Effective mass along ∇x from the ground state's density, in a rectangular lattice with plane group p2mg

In the infinite continuum, H = −∇² + (∇²√ρ)/√ρ has ground state √ρ, where

ρ = 1 + 0.3 C₁ − 0.2 C₂ − 0.3 C₃
C₁ = cos y
C₂ = sin x sin y
C₃ = cos 2y

The coordinates are the phases of the reciprocal basis vectors, in which ∇² = ∂x² + 0.75∂y². For small k along ∇x the lowest band is φ|k|². Bound φ = m/m*, which is also a mean-field condensate's superfluid fraction at this density.

Bounds are rounded outwards (lower ones down, upper ones up). Percentages come from the printed numbers.

For periodic u, the state √ρ exp(iκ(x + u)) has energy κ²J, where J = ⟨ρ|∇(x + u)|²⟩ is a mean over the cell. The best u is exact to order κ², so φ = min J. Subdividing the cell proves 0.38 ≤ ρ ≤ 1.54, so φ ≥ 0.38. By Cauchy–Schwarz, any conserved current also gives a lower bound. A uniform one gives φ ≥ 1/⟨1/ρ⟩ ≥ 0.86, and straight streamlines (Leggett) the mean of each line's harmonic mean, φ ≥ 0.99. At fixed x, ρ averages to 1, so no u(x) improves on φ ≤ 1.

Any u has a residual r = ∇·ρ∇(x + u), and correcting it would lower J by exactly ⟨r (−∇·ρ∇)⁻¹ r⟩. Replacing ρ there by its extremes puts the minimum between J − R/0.38 and J − R/1.54, where R = ⟨r (−∇²)⁻¹ r⟩. These five waves are needed, with −∇²f = tf:

wave | t | mean square
f₁ = cos x sin y | 1.75 | 1/4
f₂ = sin 2x | 4 | 1/2
f₃ = cos x sin 2y | 4 | 1/4
f₄ = sin 2x cos 2y | 7 | 1/4
f₅ = cos x sin 3y | 7.75 | 1/4

∇x·∇C₁ = 0, ∇x·∇C₂ = f₁ and ∇x·∇C₃ = 0. So u = 0 has r = −0.2 f₁ and R = 0.2²×(1/4)/1.75 ≈ 0.005714, giving 0.9849 ≤ φ ≤ 0.9963, which gains nothing from below. Next vary u in f₁.

−∇·(C₁∇f₁) = (5/4) f₃
−∇·(C₂∇f₁) = (1/2) f₂ − (7/8) f₄
−∇·(C₃∇f₁) = −(1/8) f₁ + (13/8) f₅

With coefficient c₁, J = 1 + 0.1 c₁ + 0.446875 c₁². Near its minimum, u = −0.11 f₁ has J ≈ 0.994407 and
r = −0.003375 f₁ − 0.011 f₂ + 0.04125 f₃ + 0.01925 f₄ − 0.053625 f₅.
Then R ≈ 0.0002291 (its largest parts being 46% from f₃, 40% from f₅ and 6.6% from f₂), so 0.99380 ≤ φ ≤ 0.99426. The best u has the symmetry of ∇x·∇ρ, and all such waves up to a cutoff give:

symmetrized waves in u | J ≤ | φ ≥ | φ ≤ | width/(1 − φ) | time
1 with t ≤ 1.75 | 0.99441 | 0.99378 | 0.99426 | 8.1% | 1 ms
3 with t ≤ 4 | 0.99428 | 0.99388 | 0.99419 | 5.3% | 1 ms
7 with t ≤ 9.75 | 0.994128 | 0.994078 | 0.994116 | 0.64% | 0.7 ms
16 with t ≤ 19.75 | 0.9941050 | 0.9941008 | 0.9941040 | 0.054% | 0.7 ms
36 with t ≤ 43 | 0.99410307 | 0.99410281 | 0.99410301 | 0.0034% | 0.8 ms
80 with t ≤ 94.75 | 0.99410295 | 0.99410294 | 0.99410295 | 0.00017% | 1 ms

So 1.00593203 ≤ m*/m ≤ 1.00593205. Second order in ρ − 1 gives 1 − 0.005714, which is provably too high, by about 3.1% of 1 − φ. Along ∇y, φ lies in [0.86751, 0.86752], so that direction is heavier.

Changing the modulation gives:

ρ | second order | certified φ
1 + 0.15 C₁ − 0.1 C₂ − 0.15 C₃ | 0.99857 | [0.99857, 0.99858]
1 − 0.15 C₁ + 0.1 C₂ + 0.15 C₃ | 0.99857 | [0.99854, 0.99855]
1 − 0.2 C₂ − 0.3 C₃ | 0.99429 | [0.99428, 0.99429]
1 + 0.3 C₁ − 0.3 C₃ | 1 | 1
1 + 0.3 C₁ − 0.2 C₂ | 0.99429 | [0.99413, 0.99414]